A Schur complement for the three-state quantum Potts model on an open chain of three sites

The bonds ⟨ij⟩ are 1–2, 2–3. Each site has one of three colours. A bond with equal colours has energy J, and each change of one site's colour has amplitude −h. Enclose the lowest eigenvalue E₀ for
  (a) J = 2; h = 1
  (b) J = −2; h = 3
  (c) J = 6; h = 1
  (d) J = 4; h = 1 on site 2 and 2 elsewhere

Bounds, including intermediate ones, are rounded outwards (lower ones down, upper ones up). Percentages come from the rounded numbers as printed.

(a) No off-diagonal element is positive, so by Perron–Frobenius some ground state is nonnegative and has every symmetry. Up to the site permutation (1 3), and renaming the colours, the amplitudes (with their weights) are ψ₁ on AAA (3), ψ₂ on AAB (12), ψ₃ on ABA (6), ψ₄ on ABC (6). The weight w counts the configurations that share an amplitude. H is symmetric for the squared norm Σ wψ², and ⟨H⟩ = Σ wψ(Hψ)/Σ wψ². On the amplitudes, H acts as
  (Hψ)₁ = 4ψ₁ − 4ψ₂ − 2ψ₃
  (Hψ)₂ = −ψ₁ − ψ₃ − 2ψ₄
  (Hψ)₃ = −ψ₁ − 2ψ₂ − ψ₃ − 2ψ₄
  (Hψ)₄ = −4ψ₂ − 2ψ₃

Single out ψ₃, which has the lowest diagonal entry. Call its index a, and write Hₐₖ for the coefficient of ψₖ in (Hψ)ₐ. The block Q of the other amplitudes has no positive off-diagonal element. So for any positive vector u, it exceeds the diagonal matrix of the ratios dₖ = (Qu)ₖ/uₖ by a sum of squares. Eliminating those amplitudes then proves H ≥ E, if E is below every dₖ and Σₖ HₐₖHₖₐ/(dₖ − E) ≤ Hₐₐ − E. With u = (1, …, 1) the ratios are 0, −3, −4, and E = −5.31 passes:
  2/(0 + 5.31) + 2/(−3 + 5.31) + 4/(−4 + 5.31) ≤ 4.2959 ≤ −1 + 5.31 = 4.31.

With u = (4, 5, 7) the ratios are −1, −18/5, −20/7, and E = −4.94 passes:
  2/(−1 + 4.94) + 2/(−18/5 + 4.94) + 4/(−20/7 + 4.94) ≤ 3.9206 ≤ −1 + 4.94 = 3.94.

For an upper bound, ψ = (4, 5, 7, 7) has Hψ = (−18, −25, −35, −34) and ⟨H⟩ = (−216 − 1500 − 1470 − 1428)/(48 + 300 + 294 + 294) = −769/156 ≤ −4.9294. Second-order perturbation theory, Hₐₐ − Σₖ HₐₖHₖₐ/(Hₖₖ − Hₐₐ), gives −1 − 2/5 − 2 − 4 = −7.4, provably too low.

Hence −4.94 ≤ E₀ ≤ −4.9294, a gap of 0.22% of the trial energy's depth below the best unsymmetrized configuration (at 0). Numerically (uncertified) E₀ ≈ −4.9309, so the lower bound has 86% of the slack.

(b) Now
  (Hψ)₁ = −4ψ₁ − 12ψ₂ − 6ψ₃
  (Hψ)₂ = −3ψ₁ − 8ψ₂ − 3ψ₃ − 6ψ₄
  (Hψ)₃ = −3ψ₁ − 6ψ₂ − 3ψ₃ − 6ψ₄
  (Hψ)₄ = −12ψ₂ − 6ψ₃

Single out ψ₂. With u = (1, …, 1) the ratios are −10, −12, −6, and E = −19.52 passes:
  36/(−10 + 19.52) + 18/(−12 + 19.52) + 72/(−6 + 19.52) ≤ 11.5006 ≤ −8 + 19.52 = 11.52.

With u = (5, 4, 4) the ratios are −44/5, −51/4, −6, and E = −19.44 passes:
  36/(−44/5 + 19.44) + 18/(−51/4 + 19.44) + 72/(−6 + 19.44) ≤ 11.4312 ≤ −8 + 19.44 = 11.44.

For an upper bound, ψ = (8, 7, 6, 6) has Hψ = (−152, −134, −120, −120) and ⟨H⟩ = (−3648 − 11256 − 4320 − 4320)/(192 + 588 + 216 + 216) = −1962/101 ≤ −19.4257. Second-order perturbation theory gives −8 − 9 − 18/5 − 9 = −29.6, provably too low.

Hence −19.44 ≤ E₀ ≤ −19.4257, a gap of 0.093% of the trial energy's depth below the best unsymmetrized configuration (at −4). Numerically E₀ ≈ −19.4358, so the upper bound has 71% of the slack.

(c) Now
  (Hψ)₁ = 12ψ₁ − 4ψ₂ − 2ψ₃
  (Hψ)₂ = −ψ₁ + 4ψ₂ − ψ₃ − 2ψ₄
  (Hψ)₃ = −ψ₁ − 2ψ₂ − ψ₃ − 2ψ₄
  (Hψ)₄ = −4ψ₂ − 2ψ₃

Single out ψ₃. With u = (2, 3, 7) the ratios are 6, −4/3, −12/7, and E = −3.86 passes:
  2/(6 + 3.86) + 2/(−4/3 + 3.86) + 4/(−12/7 + 3.86) ≤ 2.8586 ≤ −1 + 3.86 = 2.86.

For an upper bound, ψ = (3, 5, 13, 12) has Hψ = (−10, −20, −50, −46) and ⟨H⟩ = (−90 − 1200 − 3900 − 3312)/(27 + 300 + 1014 + 864) = −2834/735 ≤ −3.8557. Second-order perturbation theory gives −1 − 2/13 − 2/5 − 4 ≈ −5.554, provably too low.

Hence −3.86 ≤ E₀ ≤ −3.8557, a gap of 0.11% of the trial energy's depth below the best unsymmetrized configuration (at 0). Numerically E₀ ≈ −3.85627, so the lower bound has 87% of the slack.

(d) Now
  (Hψ)₁ = 8ψ₁ − 8ψ₂ − 2ψ₃
  (Hψ)₂ = −2ψ₁ + ψ₂ − 2ψ₃ − 3ψ₄
  (Hψ)₃ = −ψ₁ − 4ψ₂ − ψ₃ − 4ψ₄
  (Hψ)₄ = −6ψ₂ − 4ψ₃

Single out ψ₃. With u = (1, …, 1) the ratios are 0, −4, −6, and E = −8.81 passes:
  2/(0 + 8.81) + 8/(−4 + 8.81) + 16/(−6 + 8.81) ≤ 7.5842 ≤ −1 + 8.81 = 7.81.

With u = (3, 4, 6) the ratios are −8/3, −5, −4, and E = −8.02 passes:
  2/(−8/3 + 8.02) + 8/(−5 + 8.02) + 16/(−4 + 8.02) ≤ 7.0028 ≤ −1 + 8.02 = 7.02.

For an upper bound, ψ = (3, 4, 6, 6) has Hψ = (−20, −32, −49, −48) and ⟨H⟩ = (−180 − 1536 − 1764 − 1728)/(27 + 192 + 216 + 216) = −8. Second-order perturbation theory gives −1 − 2/9 − 4 − 16 ≈ −21.222, provably too low.

Hence −8.02 ≤ E₀ ≤ −8, a gap of 0.25% of the trial energy's depth below the best unsymmetrized configuration (at 0). Numerically E₀ ≈ −8.0056, so the lower bound has 72% of the slack.